The Lipkin–Meshkov–Glick model with 8 fermions: bounds from sums of squares

Eight fermions occupy two 8-fold levels a distance 15 apart, in the multiplet of largest quasi-spin. They have the pair-scattering term −(S₊² + S₋²)/2 and an exchange term −0.5 (S_x² + S_y²). On the 9 states of S = 4, with [S_x, S_y] = iS_z,
H = −1.5 S_x² + 0.5 S_y² + 15 S_z.
Bound the lowest eigenvalue E.

Bounds are rounded outwards (lower ones down, upper ones up). Gaps come from the printed numbers, unless stated otherwise.

A coherent state along the unit vector n has ⟨S_x²⟩ = 14 n_x² + 2, so ⟨H⟩ = −21 n_x² + 7 n_y² + 60 n_z − 2. At n = (0, 0, −1), E ≤ −62.00. At the unrounded minimum the curvatures of ⟨H⟩/S are 4.500 and 18.50, so harmonic fluctuations would lower its −62.000 by (√18.50 − √4.500)²/4, to −63.188 (uncertified). With m the projection on the unrounded best n, the states m = 3 and 2 lie 11.5 and 24.0 above m = 4, and |⟨4|H|2⟩| ≈ 5.29. Mixing m ≥ 2 gives E ≤ −63.114 and m ≥ 0 gives E ≤ −63.191.

Berezin–Lieb. H is an integral over coherent-state projectors, which resolve the identity, of a function found by S_x → 5 n_x and S_x² → 5·5.5 n_x² − 2.5. So E is at least that function's minimum on the sphere. The function is −41.25 n_x² + 13.75 n_y² + 75 n_z + 2.5. Adding 41.25 (n² − 1) and completing squares, E ≥ 2.5 − 41.25 − 37.5²/41.25 ≥ −72.85.

Real squares. Adding 1.7 times the Casimir S_x² + S_y² + S_z² = 20 gives H + 34 = 0.2 S_x² + 2.2 S_y² + 1.7 S_z² + 15 S_z. Completing each square, E ≥ −34 − 7.5²/1.7 ≥ −67.09. Equality would need the sharp values S_x = 0, S_y = 0 and S_z ≈ −4.41, against ΔS_x ΔS_y ≥ |⟨S_z⟩|/2 ≈ 2.205.

Complex squares are positive too, and bring in the commutators:
A = 0.36 S_x − 0.92 iS_y, A†A = 0.1296 S_x² + 0.8464 S_y² + 0.3312 S_z,
B = 1.86 S_z + 7.04, B†B = 3.4596 S_z² + 26.1888 S_z + 49.5616.
With 1.86 times the Casimir,
H + 37.2 = 0.36 S_x² + 2.36 S_y² + 1.86 S_z² + 15 S_z = A†A/0.36 + B†B/1.86 + r S_y² − 7.04²/1.86,
where r = 2.36 − 0.92²/0.36 ≈ 0.0089 > 0. So E ≥ −37.2 − 7.04²/1.86 ≥ −63.85.

Diagonalization gives E ≤ −63.19317, which is about 1.19 below the best coherent state's −62.000. Gaps are shares of that 1.19. The ground state's unrounded moments give ⟨A†A/0.36⟩ ≈ 0.23, ⟨B†B/1.86⟩ ≈ 0.41 and ⟨r S_y²⟩ ≈ 0.0096. The best sums of squares of polynomials of degree d in the spin give these bounds, beside the (uncertified) moments of their dual solutions. Each row has its own certificate, which isn't printed, so d = 1 can beat the rounded squares above.
d | operators | E ≥ | gap | ⟨S_x²⟩ | ⟨S_y²⟩ | ⟨S_z²⟩ | ⟨S_z⟩ | time
1 | 4 | −63.83929 | 54% | 4.88 | 0.74 | 14.39 | −3.79 | 20 ms
2 | 9 | −63.19322 | 0.0042% | 3.52 | 1.08 | 15.39 | −3.90 | 70 ms
exact | – | −63.19318 | – | 3.52 | 1.08 | 15.39 | −3.90 | –

For other spins, with the linear terms multiplied by S/4, the energy, that scale and each method's gap are below. The row S = 4 uses the figures above, and the others unrounded ones.
S | E ≤ | scale | Berezin–Lieb | real squares | d = 1 | d = 2
2 | −16.45 | 0.453 | 1289% | 425% | 115% | ≤0.01%
4 | −63.19 | 1.19 | 811% | 327% | 54% | 0.0042%
8 | −246.79 | 2.80 | 669% | 277% | 27% | ≤0.01%
16 | −974.14 | 6.15 | 608% | 251% | 14% | ≤0.01%